Casimir bounds for Fe₇ as a ring of 7 with third-neighbour bonds

All 7 sites are Fe³⁺ (s = 5/2). H = Σ J Sᵢ·Sⱼ over 14 bonds (model values, cm⁻¹):
J = 30 on 1–4, 1–5, 2–5, 2–6, 3–6, 3–7, 4–7
J = 10 on 1–2, 1–7, 2–3, 3–4, 4–5, 5–6, 6–7
Bound E₀, the lowest of its 279,936 energies, by splitting H into solvable pieces.

Bounds are rounded outwards (lower ones down, upper ones up). Gaps, the slack and its shares come from the printed numbers.

If H is a sum of pieces, E₀ is at least the sum of their lowest eigenvalues. S(A) sums the spins on the sites A, so S(A)² = Σ s(s+1) + 2Σ Sᵢ·Sⱼ. Two such spins of sizes a and b, coupled to c (written a ⊗ b → c), have S(A)·S(B) = [c(c+1) − a(a+1) − b(b+1)]/2. Images are under the 14 symmetries generated by (2 7)(3 6)(4 5) and (1 2 3 4 5 6 7).

Minimizing each bond, E₀ ≥ −7×10×(5/2)×(5/2 + 1) − 7×30×(5/2)×(5/2 + 1) = −2450. That would need S₁·S(2,4,5,7) = −4×8.75 = −35, below its minimum −27.5.

A star is a site with some of its neighbours. A linear program shares the couplings among stars:
  5 S₁·S(2,4,5) ≥ −5×(5/2)×(15/2 + 1) = −106.25 [14 images]
  5 S₁·S(4,5) ≥ −5×(5/2)×(5 + 1) = −75; likewise S₂·S(5,6), S₃·S(6,7), S₄·S(1,7), S₅·S(1,2), S₆·S(2,3) and S₇·S(3,4)
Pairs in several pieces get their full J: 2×5 = 10 on 1–2; 6×5 = 30 on 1–4 (and pairs equivalent by symmetry). So E₀ ≥ −14×106.25 − 7×75 = −2012.5. No weights do better: ⟨Sᵢ·Sⱼ⟩ = −6.25 on 1–2, 1–7, 2–3, 3–4, 4–5, 5–6, 6–7; −7.5 on 1–4, 1–5, 2–5, 2–6, 3–6, 3–7, 4–7 obeys all such inequalities at this energy. But it makes S(1,2,5)² = 26.25 + 2×(−6.25 − 2×7.5) = −16.25, below its minimum 0.75.

Adding triangles:
  5 S₁·S(4,5) ≥ −5×(5/2)×(5 + 1) = −75; likewise S₂·S(5,6), S₃·S(6,7), S₄·S(1,7), S₅·S(1,2), S₆·S(2,3) and S₇·S(3,4)
  5 S(1,2,5)² ≥ 5×(1/2)×(3/2) = 3.75; likewise S(1,4,5)², S(1,4,7)², S(2,3,6)², S(2,5,6)², S(3,4,7)² and S(3,6,7)²
Pairs in several pieces get their full J: 2×10 + 2×5 = 30 on 1–4 (and pairs equivalent by symmetry). Subtract the squares' s(s+1) terms, 105×8.75 = 918.75. So E₀ ≥ −7×75 + 7×3.75 − 918.75 = −1417.5. Bicliques such as S(1,3)·S(2,4,7) gain nothing.

S(A)², S(B)² and S(A)·S(B) commute, so mixed pieces are solvable too, bonded or not:
  −1.5 S₁·S(2,3,6,7) + 0.8 S(2,3,6,7)² is least at 5/2 ⊗ 2 → 9/2: −1.5×5 + 0.8×6 = −2.7 [7 images]
  3.5 S(1,3)·S(4,7) + 0.7 S(1,3)² + 3.5 S(4,7)² is least at 5 ⊗ 3 → 2: 3.5×(−18) + 0.7×30 + 3.5×12 = 0 [7 images]
  5.6 S₁·S(4,5) + 1.4 S(4,5)² is least at 5/2 ⊗ 5 → 5/2: 5.6×(−15) + 1.4×30 = −42 [7 images]
Pairs in several pieces get their full J: 2×3.5 + 2.8 + 2×1.6 − 2×1.5 = 10 on 1–2; 1.6 + 1.4 − 2×1.5 = 0 on 1–3; 7 + 2×5.6 + 2×3.5 + 3×1.6 = 30 on 1–4 (and pairs equivalent by symmetry). Subtract the squares' s(s+1) terms, 100.8×8.75 = 882. So E₀ ≥ −7×2.7 − 7×42 − 882 = −1194.9.

Any state's mean energy bounds E₀ from above. A collinear state with 2, 3, 4 down frustrates 1–5, 1–7, 2–3, 3–4, 5–6, 6–7 and gives −6×187.5 − 2×62.5 + 5×62.5 + 187.5 = −750. In a coupled state Sᵢ acts as gᵢS(A) (projection theorem), with g = 1 at first. Joining A to B adds the energy K times the product S(A)·S(B), where K = Σ J gᵢgⱼ over the bonds between them:
  Align S(5,6) to 5: g = 1/2, inner bonds 10×6.25 = 62.5.
  S₃ with S₇, 5/2 ⊗ 5/2 → 2: product (6 − 8.75 − 8.75)/2 = −5.75, K = 30, energy −172.5; g scales by 1/2 and 1/2.
  S₁ with S(3,7), 5/2 ⊗ 2 → 9/2: product (24.75 − 8.75 − 6)/2 = 5, K = 10×(1/2) = 5, energy 25; g scales by (8.75 + 5)/24.75 = 5/9 and 4/9.
  S₂ with S(5,6), 5/2 ⊗ 5 → 5/2: product (8.75 − 8.75 − 30)/2 = −15, K = 2×30×(1/2) = 30, energy −450; g scales by (8.75 − 15)/8.75 = −5/7 and 12/7.
  S(2,5,6) with S₄, 5/2 ⊗ 5/2 → 5: product (30 − 8.75 − 8.75)/2 = 6.25, K = 10×(6/7) = 60/7, energy 375/7; g scales by 1/2 and 1/2.
  S(1,3,7) with S(2,4,5,6), 9/2 ⊗ 5 → 1/2: product (0.75 − 24.75 − 30)/2 = −27, K = 440/21, energy −3960/7.
So E₀ ≤ 62.5 − 172.5 + 25 − 450 + 375/7 − 3960/7 = −7330/7, with S = 1/2.

method | certified E₀ | relative gap to −1161.6
14 bonds | ≥ −2450.0 | 111%
+ 77 stars | ≥ −2012.5 | 73%
+ 7 triangles | ≥ −1417.5 | 22%
+ 21 bicliques | ≥ −1417.5 | 22%
21 pieces as above | ≥ −1194.9 | 2.9%
best mixed pieces found (<0.1 s) | ≥ −1194.6 | 2.8%
SDP, ⟨O†O⟩ ≥ 0 for O linear in the spins (3 moments, <0.1 s) | ≥ −1273.7 | 9.7%
SDP, O quadratic (27 moments, <0.1 s) | ≥ −1176.2 | 1.3%
collinear | ≤ −750.0 | 35%
coupled | ≤ −1047.1 | 9.9%
matrix-product state (53 multiplets kept, S = 1/2, 0.6 s) | ≤ −1161.6 | 0

Uncertified ⟨Sᵢ·Sⱼ⟩, averaged over images, in the matrix-product state (coupled state in brackets): 3.31 (2.29) on 1–2, −6.64 (−5.75) on 1–4. The last split's slack, −1161.6 + 1194.9 = 33.3, divides among its pieces by how far their means in that state (from unrounded correlations) exceed their minima:
piece | mean | minimum | share with images
3.5 S(1,3)·S(4,7) + 0.7 S(1,3)² + 3.5 S(4,7)² | 2.4 | 0 | 50%
5.6 S₁·S(4,5) + 1.4 S(4,5)² | −40.55 | −42 | 30%
−1.5 S₁·S(2,3,6,7) + 0.8 S(2,3,6,7)² | −1.79 | −2.7 | 19%
Rounding makes the shares total 99%.